Density-matrix bounds for phosphine oxide (H₃PO) as the P–O bond stretches, (8e, 8o)

The model geometry is C3v, with these bond lengths in Å: P–O 1.49; each P–H 1.42. Angle: H1–P–H2 100°. From there P–O is set to r = 1.3, 1.49, 1.8, 2.2 and 2.5 Å, the pieces moving rigidly. At each point H is the Coulomb Hamiltonian of 8 electrons in the 8 natural orbitals of a ¹A′ CASSCF/cc-pVDZ solution, with 9 inner orbitals (7 a′, 2 a″) kept full. This finite model is defined by its integrals in double precision, and its lower bounds say nothing about the continuum.

Orbitals at 1.49 Å (Cs labels; main atomic weights):
1 (a′): σ(P–O, P–H); P 3s 47%, O 2p 16%, H2/H3 1s 15%
2 (a′): σ(P–O, P–H); O 2p 38%, P 3p 36%
3 (a″): σ(P–H2, P–H3); H2/H3 1s 59%, P 3p 36%
4 (a′): σ(P–H1); H1 1s 42%, P 3p 26%, O 2p 20%
5 (a′): σ*(P–O, P–H); P 3s 37%, H1 1s 26%, H2/H3 1s 19%
6 (a′): σ*(P–H2, P–H3); P 3p 46%, H2/H3 1s 32%
7 (a″): σ*(P–H2, P–H3); P 3p 43%, H2/H3 1s 39%, non-valence 13%
8 (a′): σ*(P–O, P–H1); P 3p 36%, H1 1s 13%, non-valence 34%

E(r) is H's lowest singlet eigenvalue, in millihartree (mEh) from −417.321 hartree. The correlation energy will mean its depth below the restricted Hartree–Fock solution of H that is reached from Φ, the closed-shell determinant of these orbitals with most weight in that state. How do the lower bounds hold up along this path, and do MP2 or coupled cluster fall below them?

Energy bounds are rounded outwards (lower ones down, upper ones up), and MP2, CCSD and CCSD(T) energies towards E. The bounds' gaps, and the percentages that follow, come from the printed numbers.

⟨H⟩ is linear in the one- and two-electron density matrices (the moments), so its minimum under conditions that every state obeys is a lower bound, here certified in interval arithmetic. The minimizing moments are called the optimum. With annihilators a, occupations n = a†a and their total N, ⟨B†B⟩ ≥ 0 for any linear combination B of monomials aa (D), a†a† (Q) or a†a (G). For aaa (T1) or a†aa (T2), the three-electron terms cancel in ⟨B†B + BB†⟩ ≥ 0. The moments are spin-invariant, and obey the sum rules ⟨X(N − 8)⟩ = ⟨XS_z⟩ = 0 for X = 1 or a†a.

Full CI gives the trial state Ψ (¹A′), which is numerically exact, so the gaps below are the lower bounds' own slack.
r | natural occupations | weight of Φ | correlation energy | E ≤
1.3 Å | 1.99 1.99 1.98 1.98 0.03 0.02 0.02 0.01 | 0.96 | 59.1 | −2.243
1.49 Å | 1.99 1.98 1.98 1.98 0.03 0.02 0.02 0.01 | 0.96 | 63.2 | −63.263
1.8 Å | 1.99 1.98 1.98 1.94 0.06 0.02 0.02 0.02 | 0.94 | 77.3 | −15.670
2.2 Å | 1.99 1.97 1.97 1.92 0.08 0.02 0.02 0.02 | 0.93 | 79.8 | 59.816
2.5 Å | 1.99 1.97 1.97 1.95 0.04 0.02 0.02 0.02 | 0.95 | 67.6 | 95.912

Lower bounds, with each gap as a share of the correlation energy:
r | DQ | DQG | DQG+T1 | DQG+T1+T2
1.3 Å | −75.6 (124%) | −8.35 (10%) | −3.138 (1.5%) | −2.278 (0.059%)
1.49 Å | −147.0 (132%) | −71.05 (12%) | −64.603 (2.1%) | −63.310 (0.074%)
1.8 Å | −133.6 (153%) | −28.44 (17%) | −18.05 (3.1%) | −15.774 (0.13%)
2.2 Å | −67.1 (159%) | 44.85 (19%) | 56.80 (3.8%) | 59.655 (0.20%)
2.5 Å | −39.8 (201%) | 81.76 (21%) | 93.12 (4.1%) | 95.763 (0.22%)
mean seconds | 0.2 | 0.4 | 0.9 | 6.6

Next is the DQG optimum, uncertified. An eigenvalue is the least value of a condition's mean square over B with coefficients of norm 1 (– if above −10⁻⁵).
r | DQG gap | largest difference from Ψ's occupations | T1 eigenvalue | T2 eigenvalue | gap closed by T1
1.3 Å | 6.107 | 0.0030 | −0.0045 | −0.0067 | 85%
1.49 Å | 7.787 | 0.0048 | −0.0058 | −0.0090 | 83%
1.8 Å | 12.77 | 0.0089 | −0.0085 | −0.014 | 81%
2.2 Å | 14.966 | 0.010 | −0.011 | −0.017 | 80%
2.5 Å | 14.152 | 0.011 | −0.010 | −0.018 | 80%

At 1.49 Å, Ψ has the leading weights |22220000⟩ 0.961, |22202000⟩ 0.0036, |22020020⟩ 0.0030 (digits are occupations of that point's natural orbitals, in order). The DQG optimum violates T1, for example on orbitals 1 [σ(P–O, P–H)], 7 [σ*(P–H2, P–H3)] and 8 [σ*(P–O, P–H1)]. For B = a₈↑a₇↑a₁↓ (braces are anticommutators), {B†, B} = n₁↓n₇↑n₈↑ + (1−n₁↓)(1−n₇↑)(1−n₈↑) = 1 − n₁↓ − n₇↑ − n₈↑ + n₁↓n₇↑ + n₁↓n₈↑ + n₇↑n₈↑ has the mean 0.0038 in Ψ, but −0.0011 in that optimum. Alone, this inequality gives E ≥ −71.03, closing 0.3% of the gap.

That optimum also violates T2, for example on orbitals 1 [σ(P–O, P–H)], 3 [σ(P–H2, P–H3)] and 8 [σ*(P–O, P–H1)]. Take B₁ = a†₃↓a₈↑a₁↓ and B₂ = a†₃↓a₈↓a₁↑.
rounded mean of | Ψ | DQG
{B₁†, B₁} = n₁↓(1−n₃↓)n₈↑ + (1−n₁↓)n₃↓(1−n₈↑) = n₃↓ − n₁↓n₃↓ + n₁↓n₈↑ − n₃↓n₈↑ | 0.0051 | −0.0001
{B₂†, B₂} = n₁↑(1−n₃↓)n₈↓ + (1−n₁↑)n₃↓(1−n₈↓) | 0.0038 | −0.0003
{B₁†, B₂} = [(1−n₃↓) + n₃↓]a†₁↓a†₈↑a₈↓a₁↑ = a†₁↓a†₈↑a₈↓a₁↑ | 0.0004 | 0.0013
The last column's −0.0003 for B₂ is already impossible, and the cross term makes it worse. For B = B₁ − B₂, ⟨B†B + BB†⟩ = −0.0001 − 0.0003 − 2×0.0013 = −0.0030, against 0.0081 in Ψ. Alone, this 2×2 block gives E ≥ −71.03, closing 0.3% of the gap.

At 2.2 Å, where the DQG gap is largest in mEh, Ψ has the leading weights |22220000⟩ 0.927, |22202000⟩ 0.037, |20220020⟩ 0.0040. The DQG optimum violates T2, for example on orbitals 1 [σ(P–H)], 4 [σ(P–O)], 5 [σ*(P–O)] and 6 [σ*(P–H)]. Take B₁ = a†₁↓a₆↓a₅↑ and B₂ = a†₆↑a₅↑a₄↑.
rounded mean of | Ψ | DQG
{B₁†, B₁} = (1−n₁↓)n₅↑n₆↓ + n₁↓(1−n₅↑)(1−n₆↓) = n₁↓ − n₁↓n₅↑ − n₁↓n₆↓ + n₅↑n₆↓ | 0.9457 | 0.9555
{B₂†, B₂} = n₄↑n₅↑(1−n₆↑) + (1−n₄↑)(1−n₅↑)n₆↑ | 0.0031 | 0.0000
{B₁†, B₂} = [n₅↑ + (1−n₅↑)]a†₆↑a†₆↓a₄↑a₁↓ = a†₆↑a†₆↓a₄↑a₁↓ | 0.0169 | 0.0432
In the last column B₂ has a mean square of about zero, which by Cauchy–Schwarz leaves no room for such a cross term. For B = B₁ − 14B₂, ⟨B†B + BB†⟩ = 0.9555 + 196×0.0000 − 28×0.0432 = −0.2541, against 1.0801 in Ψ. Alone, this 2×2 block gives E ≥ 44.97, closing 0.8% of the gap.

That optimum also violates T1, for example on orbitals 1 [σ(P–H)], 5 [σ*(P–O)], 6 [σ*(P–H)] and 7 [σ*(P–H1)]. Take B₁ = a₇↑a₅↑a₁↓ and B₂ = a₇↑a₆↑a₁↓.
rounded mean of | Ψ | DQG
{B₁†, B₁} = n₁↓n₅↑n₇↑ + (1−n₁↓)(1−n₅↑)(1−n₇↑) = 1 − n₁↓ − n₅↑ − n₇↑ + n₁↓n₅↑ + n₁↓n₇↑ + n₅↑n₇↑ | 0.0051 | 0.0025
{B₂†, B₂} = n₁↓n₆↑n₇↑ + (1−n₁↓)(1−n₆↑)(1−n₇↑) | 0.0026 | −0.0006
{B₁†, B₂} = [n₁↓n₇↑ − (1−n₁↓)(1−n₇↑)]a†₅↑a₆↑ = −(1 − n₁↓ − n₇↑)a†₅↑a₆↑ | 0.0006 | −0.0028
The last column's −0.0006 for B₂ is already impossible, and the cross term makes it worse. For B = B₁ + B₂, ⟨B†B + BB†⟩ = 0.0025 − 0.0006 − 2×0.0028 = −0.0037, against 0.0089 in Ψ. Alone, this 2×2 block gives E ≥ 44.90, closing 0.3% of the gap.

At 2.5 Å, Ψ has the leading weights |22220000⟩ 0.945, |22202000⟩ 0.017, |20220020⟩ 0.0042. The DQG optimum violates T2, for example on orbitals 1 [σ(P–H)], 4 [σ(P–O)] and 5 [σ*(P–O)]. Take B₁ = a†₅↓a₄↑a₁↑, B₂ = a†₄↓a₅↑a₁↑ and B₃ = a†₁↓a₅↑a₄↑.
rounded mean of | Ψ | DQG
{B₁†, B₁} = n₁↑n₄↑(1−n₅↓) + (1−n₁↑)(1−n₄↑)n₅↓ = n₅↓ + n₁↑n₄↑ − n₁↑n₅↓ − n₄↑n₅↓ | 0.9682 | 0.9752
{B₂†, B₂} = n₁↑(1−n₄↓)n₅↑ + (1−n₁↑)n₄↓(1−n₅↑) | 0.0235 | 0.0203
{B₃†, B₃} = (1−n₁↓)n₄↑n₅↑ + n₁↓(1−n₄↑)(1−n₅↑) | 0.0037 | 0.0005
{B₁†, B₂} = −[n₁↑ + (1−n₁↑)]a†₄↑a†₄↓a₅↓a₅↑ = −a†₄↑a†₄↓a₅↓a₅↑ | 0.1315 | 0.1419
{B₁†, B₃} = [n₄↑ + (1−n₄↑)]a†₁↑a†₁↓a₅↓a₅↑ = a†₁↑a†₁↓a₅↓a₅↑ | −0.0074 | −0.0003
{B₂†, B₃} = −[n₅↑ + (1−n₅↑)]a†₁↑a†₁↓a₄↓a₄↑ = −a†₁↑a†₁↓a₄↓a₄↑ | −0.0020 | −0.0043
For B = B₁ − 5B₂ − 5B₃, the last column gives ⟨B†B + BB†⟩ = 0.9752 + 25×0.0203 + 25×0.0005 − 10×0.1419 + 10×0.0003 − 50×0.0043 = −0.1358, against 0.3072 in Ψ. Alone, this 3×3 block, the better of two tried, gives E ≥ 82.22, closing 3.3% of the gap.

MP2, CCSD (iterated from the CISD amplitudes) and CCSD(T) are floating-point values for the same H, on the restricted Hartree–Fock solution that Φ relaxes to.
r | HOMO–LUMO gap (hartree) | MP2 | CCSD | CCSD(T)
1.3 Å | 0.95 | 16.8 | −2.061 | −2.181
1.49 Å | 0.96 | −42.6 | −63.05 | −63.190
1.8 Å | 0.78 | 11.3 | −15.21 | −15.496
2.2 Å | 0.60 | 87.7 | 60.51 | 60.06
2.5 Å | 0.60 | 117.5 | 96.40 | 96.082
All the values shown lie above the upper bounds, and so above E.

One point's lower bound and another's upper bound enclose E(2.5 Å) − E(1.49 Å), which the trial energies put at 159.175.
conditions | at least | at most | width over that
DQG | 81.76 − (−63.263) = 145.023 | 95.912 − (−71.05) = 166.962 | 14%
DQG+T1 | 93.12 − (−63.263) = 156.383 | 95.912 − (−64.603) = 160.515 | 2.6%
DQG+T1+T2 | 95.763 − (−63.263) = 159.026 | 95.912 − (−63.310) = 159.222 | 0.12%
DQG proves that 1.49 Å is the lowest of these points in this orbital space, whereas DQ cannot rule out 1.3 Å, 1.8 Å or 2.2 Å.